Three electrons on a ring with a lattice of two wells

Three electrons (ħ = m = 1) move in the continuum on a ring of circumference 12, with −6 ≤ x ≤ 6, in the potential v(x) = −2 cos(πx/3). They have the softened Coulomb repulsion w(r) = 1/√(r² + 0.25) along the chord r = (12/π)|sin(πΔx/12)|. E is the lowest doublet without flux. What does a flux Φ of half a quantum do?

Bounds, including those on w and one-electron levels, are rounded outwards (lower ones down, upper ones up). Gaps come from the printed numbers.

The lowest one-electron levels are:
Φ | orbital | free wavenumber | energy to first order in v | certified at least
0 | 1 | 0 | 0 + 0 | −1.296
0 | 2, 3 | ±(1/6)π | 0.137 + 0 ± 1.000 | −1.296, 0.025
0 | 4, 5 | ±(1/3)π | 0.548 + 0 ± 0 | 0.035, 1.112
0 | 6, 7 | ±(1/2)π | 1.234 + 0 ± 0 | 1.219, 1.865
½ | 1, 2 | ±(1/12)π | 0.034 + 0 ± 0 | −1.296, −1.296
½ | 3, 4 | ±(1/4)π | 0.308 + 0 ± 0 | 0.030, 0.030
Dropping w gives E ≥ −2 × 1.296 − 1.296 = −3.888, and w ≥ w(12/π) ≥ 0.259 for each of three pairs raises that to −3.111.

A preliminary trial state gives E ≤ −2.1. Bazley's inequality w ≥ P[P(w + c)⁻¹P]⁻¹P − c holds for any projection P and shift c > 0. If P keeps the orbital products with energy under the cutoff −2.1 + 3c, all others stay at or above −2.1, and a finite matrix gives the bound. Projected singly, the pairs in the orbitals (1,1,2), even or odd under exchange, would trade means for harmonic means:
pair | number | ⟨w⟩ | 1/⟨1/(w + 0.2)⟩ − 0.2
(1,1) even | 1 | 0.789 | 0.493
(1,2) odd | 1.5 | 0.789 − 0.523 ≈ 0.266 | 0.266
(1,2) even | 0.5 | 0.789 + 0.523 ≈ 1.312 | 1.150
First order is about −3.888 + 0.789 + 1.5 × 0.266 + 0.5 × 1.312 ≈ −2.044. The cutoff −1.5 keeps ten doublets and gives −2.204. The best trial state's main configurations in the first eight orbitals have these uncertified weights.
orbitals | energy | in that matrix's lowest state | in the best trial state
(1,1,2) | −2 × 1.296 − 1.296 = −3.888 | 1.0000 | 0.9715
(1,2,5) | −1.296 − 1.296 + 1.112 = −1.480 | left out | 0.0107
(1,3,4) | −1.296 + 0.025 + 0.035 = −1.236 | left out | 0.0061
(2,3,3) | −1.296 + 2 × 0.025 = −1.246 | left out | 0.0032
(2,4,4) | −1.296 + 2 × 0.035 = −1.226 | left out | 0.0029
(2,2,6) | −2 × 1.296 + 1.219 = −1.373 | left out | 0.0019
(1,1,6) | −2 × 1.296 + 1.219 = −1.373 | left out | 0.0016
all others | – | under 0.0005 | 0.0021

Rayleigh–Ritz gives upper bounds, and gaps are relative to w's effect, 1.78.
c | cutoff | states | lower | upper | gap | time
0.2 | −1.5 | 10 | −2.21 | −2.04 | 9.6% | 40 ms
0.7 | 0 | 54 | −2.134 | −2.103 | 1.7% | 50 ms
1.5 | 2.4 | 151 | −2.1189 | −2.1092 | 0.54% | 70 ms
3 | 6.9 | 517 | −2.1137 | −2.1114 | 0.13% | 0.21 s
5 | 12.9 | 1290 | −2.11244 | −2.11191 | 0.030% | 1.1 s
At the fixed cutoff 6.9, c = 0.15 gives −2.1192, c = 1.5 gives −2.1150, c = 3 gives −2.1137 and c = 3.3 gives only the omitted states' 6.9 − 3 × 3.3 = −3. Altogether −2.11244 ≤ E ≤ −2.11191.

The same method encloses the other states.
state | bound without w | main orbitals and weight | lower | upper | minus E
lowest quartet at Φ = 0 | −2.567 | (1,2,3), 99% | −1.276370 | −1.276289 | [0.835540, 0.836151]
lowest doublet at Φ = ½ | −3.888 | degenerate | −2.11193 | −2.11137 | [−0.00002, 0.00107]
lowest quartet at Φ = ½ | −2.562 | degenerate | −1.269136 | −1.269054 | [0.842774, 0.843386]
These enclosures do not resolve the ground state's shift. The ground state is a doublet at both fluxes.

Other repulsions give:
w | ground state at Φ = 0 | at Φ = ½ | shift
0.1/√(r² + 0.25) | doublet [−3.70328, −3.70319] | doublet [−3.70311, −3.70303] | [0.00008, 0.00025]
0.25/√(r² + 0.25) | doublet [−3.43010, −3.42971] | doublet [−3.42991, −3.42951] | [−0.00020, 0.00059]
0.5/√(r² + 0.25) | doublet [−2.9819, −2.9807] | doublet [−2.9816, −2.9805] | [−0.0009, 0.0014]
1.5/√(r² + 0.25) | doublet [−1.2872, −1.2847] | doublet [−1.2861, −1.2838] | [−0.0014, 0.0034]